Lehmann's and Ritz's bounds from two functions for a well between two plateaus

(a) A particle on the line has H = −d²/dx² + V with V = 4 tanh³x + 20 tanh²x + (1/4) tanh x (ħ²/2m = 1). E₀ < E₁ < … are its levels. Enclose E₀ and E₁ with 2 × 2 matrices.
(b) As in (a), with V = 4 tanh³x + 20 tanh²x + 2 tanh x.

Bounds, including those on roots, are rounded outwards (lower ones down, upper ones up). Percentage gaps come from the rounded numbers as printed.

(a) Put t = tanh x ∈ (−1, 1), so that t′ = 1 − t² and V = 4t³ + 20t² + t/4, which tends to 63/4 on the left and 97/4 on the right.

Let E₂ mean the edge of the continuum if there is no third level. The Rosen–Morse potential V₀ = 20t² + 16t/5 has levels eₙ = 20 − (4 − n)² − (64/25)/(4 − n)² while 4 − n > 2√10/5, and a continuum from 84/5. Since
  V − V₀ + 21/20 = 4t³ − 59t/20 + 21/20 = (t + 1)[4(t − 1/2)² + 1/20] ≥ 0
min–max gives E₂ ≥ 384/25 − 21/20 = 1431/100 > 57/4.

Put K = H − 57/4, and take χ₁ = φ = e^(−x/2) sech³x and χ₂ = tφ. Then Kχ₁ = (4t³ + 8t² − 11t/4 − 23/2)φ and Kχ₂ = (4t⁴ − 15t²/4 − 7t/2 + 1)φ. Averaging over the normalized φ², (n + 6)⟨tⁿ⁺¹⟩ = n⟨tⁿ⁻¹⟩ − ⟨tⁿ⟩, so ⟨t⟩ = −1/6, ⟨t²⟩ = 1/6, ⟨t³⟩ = −1/16, ⟨t⁴⟩ = 1/16, ⟨t⁵⟩ = −1/32, ⟨t⁶⟩ = 1/32, ⟨t⁷⟩ = −7/384 and ⟨t⁸⟩ = 7/384. Then
  A₁₁ = (χ₁, Kχ₁) = ⟨4t³ + 8t² − 11t/4 − 23/2⟩ = −1/4 + 4/3 + 11/24 − 23/2 = −239/24
  A₁₂ = (χ₁, Kχ₂) = ⟨4t⁴ − 15t²/4 − 7t/2 + 1⟩ = 1/4 − 5/8 + 7/12 + 1 = 29/24
  A₂₂ = (χ₂, Kχ₂) = ⟨4t⁵ − 15t³/4 − 7t²/2 + t⟩ = −1/8 + 15/64 − 7/12 − 1/6 = −41/64
  B₁₁ = (Kχ₁, Kχ₁) = ⟨16t⁶ + 64t⁵ + 42t⁴ − 136t³ − 2823t²/16 + 253t/4 + 529/4⟩ = 1/2 − 2 + 21/8 + 17/2 − 941/32 − 253/24 + 529/4 = 9785/96
  B₁₂ = (Kχ₁, Kχ₂) = ⟨16t⁷ + 32t⁶ − 26t⁵ − 90t⁴ − 219t³/16 + 243t²/4 + 75t/2 − 23/2⟩ = −7/24 + 1 + 13/16 − 45/8 + 219/256 + 81/8 − 25/4 − 23/2 = −8351/768
  B₂₂ = (Kχ₂, Kχ₂) = ⟨16t⁸ − 30t⁶ − 28t⁵ + 353t⁴/16 + 105t³/4 + 19t²/4 − 7t + 1⟩ = 7/24 − 15/16 + 7/8 + 353/256 − 105/64 + 19/24 + 7/6 + 1 = 749/256
and the overlaps are S = [[1, −1/6], [−1/6, 1/6]]. A is negative definite, with determinant 22669/4608.

Write E = 57/4 − s. Ritz's det(A + sS) = 0 is 640s² − 8744s + 22669 = 0, with roots of at least 10.184 and 3.477. Lehmann's det(B + sA) = 0 is 2901632s² − 40199360s + 106155959 = 0, with roots of at most 10.304 and 3.551. The latter is Ritz's method for 1/K on the vectors Kχ, and gives lower bounds on E₀ and E₁, since K has no third negative level.

So 3.946 ≤ E₀ ≤ 4.066 and 10.699 ≤ E₁ ≤ 10.773, gaps of 1.8% and 1.1% of the numerical spacing. The uncertified numerical values are 3.9657 and 10.7482.

(b) Put t = tanh x ∈ (−1, 1), so that t′ = 1 − t² and V = 4t³ + 20t² + 2t, which tends to 14 on the left and 26 on the right.

The Rosen–Morse potential V₀ = 285t²/16 + 15t/4 has levels eₙ = 285/16 − (15/4 − n)² − (225/64)/(15/4 − n)² while 15/4 − n > √30/4, and a continuum from 225/16. Since
  V − V₀ + 1/4 = 4t³ + 35t²/16 − 7t/4 + 1/4 = 4(t − 1/4)²(t + 1) + 3t²/16 ≥ 0
min–max gives E₂ ≥ 1333/98 − 1/4 = 2617/196 > 40/3.

Put K = H − 40/3, and take χ₁ = φ = e^(−x) sech³x and χ₂ = tφ. Then Kχ₁ = (4t³ + 8t² − 4t − 34/3)φ and Kχ₂ = (4t⁴ − 6t² − 10t/3 + 2)φ. Averaging over the normalized φ², (n + 6)⟨tⁿ⁺¹⟩ = n⟨tⁿ⁻¹⟩ − 2⟨tⁿ⟩, so ⟨t⟩ = −1/3, ⟨t²⟩ = 5/21, ⟨t³⟩ = −1/7, ⟨t⁴⟩ = 1/9, ⟨t⁵⟩ = −5/63, ⟨t⁶⟩ = 5/77, ⟨t⁷⟩ = −5/99 and ⟨t⁸⟩ = 5/117. Then
  A₁₁ = (χ₁, Kχ₁) = ⟨4t³ + 8t² − 4t − 34/3⟩ = −4/7 + 40/21 + 4/3 − 34/3 = −26/3
  A₁₂ = (χ₁, Kχ₂) = ⟨4t⁴ − 6t² − 10t/3 + 2⟩ = 4/9 − 10/7 + 10/9 + 2 = 134/63
  A₂₂ = (χ₂, Kχ₂) = ⟨4t⁵ − 6t³ − 10t²/3 + 2t⟩ = −20/63 + 6/7 − 50/63 − 2/3 = −58/63
  B₁₁ = (Kχ₁, Kχ₁) = ⟨16t⁶ + 64t⁵ + 32t⁴ − 464t³/3 − 496t²/3 + 272t/3 + 1156/9⟩ = 80/77 − 320/63 + 32/9 + 464/21 − 2480/63 − 272/9 + 1156/9 = 6196/77
  B₁₂ = (Kχ₁, Kχ₂) = ⟨16t⁷ + 32t⁶ − 40t⁵ − 320t⁴/3 + 16t³/3 + 292t²/3 + 268t/9 − 68/3⟩ = −80/99 + 160/77 + 200/63 − 320/27 − 16/21 + 1460/63 − 268/27 − 68/3 = −1108/63
  B₂₂ = (Kχ₂, Kχ₂) = ⟨16t⁸ − 48t⁶ − 80t⁵/3 + 52t⁴ + 40t³ − 116t²/9 − 40t/3 + 4⟩ = 80/117 − 240/77 + 400/189 + 52/9 − 40/7 − 580/189 + 40/9 + 4 = 46148/9009
and the overlaps are S = [[1, −1/3], [−1/3, 5/21]]. A is negative definite, with determinant 13712/3969.

Write E = 40/3 − s. Ritz's det(A + sS) = 0 is 63s² − 777s + 1714 = 0, with roots of at least 9.456 and 2.877. Lehmann's det(B + sA) = 0 is 1348061s² − 17036162s + 40142600 = 0, with roots of at most 9.505 and 3.134.

So 3.828 ≤ E₀ ≤ 3.878 and 10.199 ≤ E₁ ≤ 10.457, gaps of 0.77% and 4.0% of the numerical spacing. The uncertified numerical values are 3.8374 and 10.3425.